Delsarte–Yudin bounds for 82 pure states on ℂP² with the inverse-cube repulsion 1/r³

N = 82 pure states of a system with 3 levels act as classical particles. Unit vectors x and y have the distance r = √(1 − |⟨x,y⟩|²). The energy E sums 1/r³ over all 3321 pairs, and E₀ is its minimum.

Bounds are rounded outwards (lower ones down, upper ones up). Gaps come from the printed bounds, and shares of the gap are rounded so that they add up.

With t = |⟨x,y⟩|², a pair has f(t) = 1/(1 − t)^(3/2). The zonal polynomials of ℂP² are P₁ = (3t − 1)/2, P₂ = (10t² − 8t + 1)/3, P₃ = (35t³ − 45t² + 15t − 1)/4, P₄ = (126t⁴ − 224t³ + 126t² − 24t + 1)/5, P₅ = (462t⁵ − 1050t⁴ + 840t³ − 280t² + 35t − 1)/6, … By the addition theorem, each structure factor S_k = 1 + (1/41) Σ_pairs P_k(t) is a sum of squares. For h = Σ c_k P_k,
E = 3362 c₀ − 41 h(1) + Σ_pairs (f − h) + 41 Σ_(k≥1) c_k S_k,
so E₀ ≥ 3362 c₀ − 41 h(1) if h ≤ f and c₁, c₂, … ≥ 0.

Where should h touch f? The uniform moments are ⟨t^j⟩ = 1/3, 1/6, 1/10, 1/15, 1/21, 1/28, … If S₁ to S_m vanished, a particle's 81 partners would have Σ t^j = 82⟨t^j⟩ − 1 = 79/3, 38/3, 36/5, 67/15, 61/21, 27/14, … up to j = m. Rule m, the Gauss or Radau quadrature for these sums, puts w partners at each root t of a polynomial. As f's derivatives are nonnegative, its Hermite interpolant there is an h ≤ f. Each has c_k ≥ 0, and proves E₀ ≥ 41 Σ w f. The last column is the rule's own 1 + Σ w P_(m+1)(t), which no real configuration can make negative. All entries are calculated from the unrounded t and w.
m | polynomial | t (w) | f(t) | lower bound | S_(m+1)
1 | 243t − 79 | 0.325 (81) | 1.804 | 5989 | −14
2 | t(79t − 38) | 0 (26.25), 0.481 (54.75) | 1.000, 2.675 | 7079 | −9.7
3 | 365t² − 274t + 32 | 0.145 (49.32), 0.606 (31.68) | 1.264, 4.044 | 7808 | −4.3
4 | t(160t² − 145t + 26) | 0 (12.09), 0.246 (46.27), 0.660 (22.64) | 1.000, 1.528, 5.045 | 8077 | −2.1
5 | 805t³ − 855t² + 225t − 11 | 0.063 (24.73), 0.318 (37.3), 0.681 (18.97) | 1.103, 1.774, 5.558 | 8153.8 | 1.6
At m = 6, the rule has a root outside (0, 1). Rule 5 has S₇ = 4.3, S₈ = −1.7, S₉ = 0.34, S₁₀ = 2.0, S₁₁ = 0.72.

For an explicit h of degree 4, round the nodes to 0, 0.25, 0.25, 0.65, 0.65 (doubled where h is tangent). Calculated unrounded and shown to 4 decimals, f's divided differences are
order 0: 1, 1.5396, 1.5396, 4.8295, 4.8295
order 1: 2.1584, 3.0792, 8.2246, 20.6977
order 2: 3.6832, 12.8636, 31.1826
order 3: 14.1237, 45.7975
order 4: 48.7289
h = 1 + 2.1584t + 3.6832t(t − 0.25) + 14.1237t(t − 0.25)² + 48.7289t(t − 0.25)²(t − 0.65)
= 1 + 0.1407t + 15.5038t² − 41.9146t³ + 48.7289t⁴
= 2.688 + 6.4474 P₁ + 7.2795 P₂ + 5.1102 P₃ + 1.9337 P₄.
Here f − h = t(t − 0.25)²(t − 0.65)² f⁽⁵⁾(ξ)/120 ≥ 0, h(1) = 23.459 and E₀ ≥ 8075.

Rule 5 violates S₈ ≥ 0. Linear programs go further, with h ≤ f proved in interval arithmetic.
degree | k > 5 held at S_k ≈ 0 | nearest shells t (w) with w ≥ 0.01, uncertified | lower bound | next S_k ≤ −0.002 (k ≤ 20) | seconds
8 | 8 | 0.092 (23.6), 0.331 (34.7), 0.683 (18.59) | 8158.5 | S₉ = −1.2 | 0.06
9 | 8, 9 | 0.171 (18.54), 0.354 (28.6), 0.685 (18.15) | 8162.9 | S₁₅ = −0.075 | 0.07
15 | 8, 9, 15 | 0.175 (17.55), 0.354 (28.43), 0.685 (18.14) | 8162.9 | – | 0.09

The best of 1000 numerical descents has, numerically, 82 inequivalent sites, with t from 2×10⁻⁵ to 0.762. Its verified energy gives 8162.9 ≤ E₀ ≤ 8194.7. Random positions average 13284, so the correlation energy (the amount that the upper bound saves) is 5089. Relative to the correlation energy, the gap is 43% at degree 1, 22% at 2, 7.6% at 3, 2.3% at 4, 0.80% at 5, 0.71% at 8, 0.62% at 9 and 0.62% at 15.

Of the remaining gap of 31.8, Σ (f − h) supplies 62.6% (all shares are uncertified, and from unrounded values). Here the trial's pairs are assigned to the relaxed optimum's nearest shell in t:
r | partners, relaxed | partners, trial | share of gap
0.561 | 18.1 | 18.73 | 51.2%
0.804 | 28.4 | 24.95 | 9.5%
0.908 | 17.5 | 17.51 | 0.4%
0.942 | 1.54 | 7.02 | under 0.1%
0.981 | 15.3 | 12.78 | 1.5%
The S_k supply 37.4%, with 1.4% from those that the next table leaves out. Forbidding P_k at degree 15 adds the last column to the relative gap. A 0 means zero within the solvers' tolerance.
k | c_k | relaxed S_k | trial S_k | share of gap | loss
1 | 7.08 | 0 | 9.5×10⁻⁵ | 0.1% | 83%
2 | 8.79 | 0 | 0.00048 | 0.5% | 37%
3 | 7.21 | 0 | 0.0020 | 1.9% | 19%
4 | 3.95 | 0 | 0.0087 | 4.4% | 6.0%
5 | 1.19 | 0 | 0.065 | 10.0% | 1.5%
6 | 0 | 2.1 | 2.5 | 0% | 0
7 | 0 | 2.8 | 1.6 | 0% | 0
8 | 0.169 | 0 | 0.51 | 11.2% | 0.18%
9 | 0.117 | 0 | 0.52 | 7.9% | 0.086%

No slack term can exceed the gap, so a ground state has every r ≥ 0.26 (by interval bounds on the last f − h; the trial's least is 0.488) and S₁ ≤ 31.8/(41c₁) ≤ 0.11.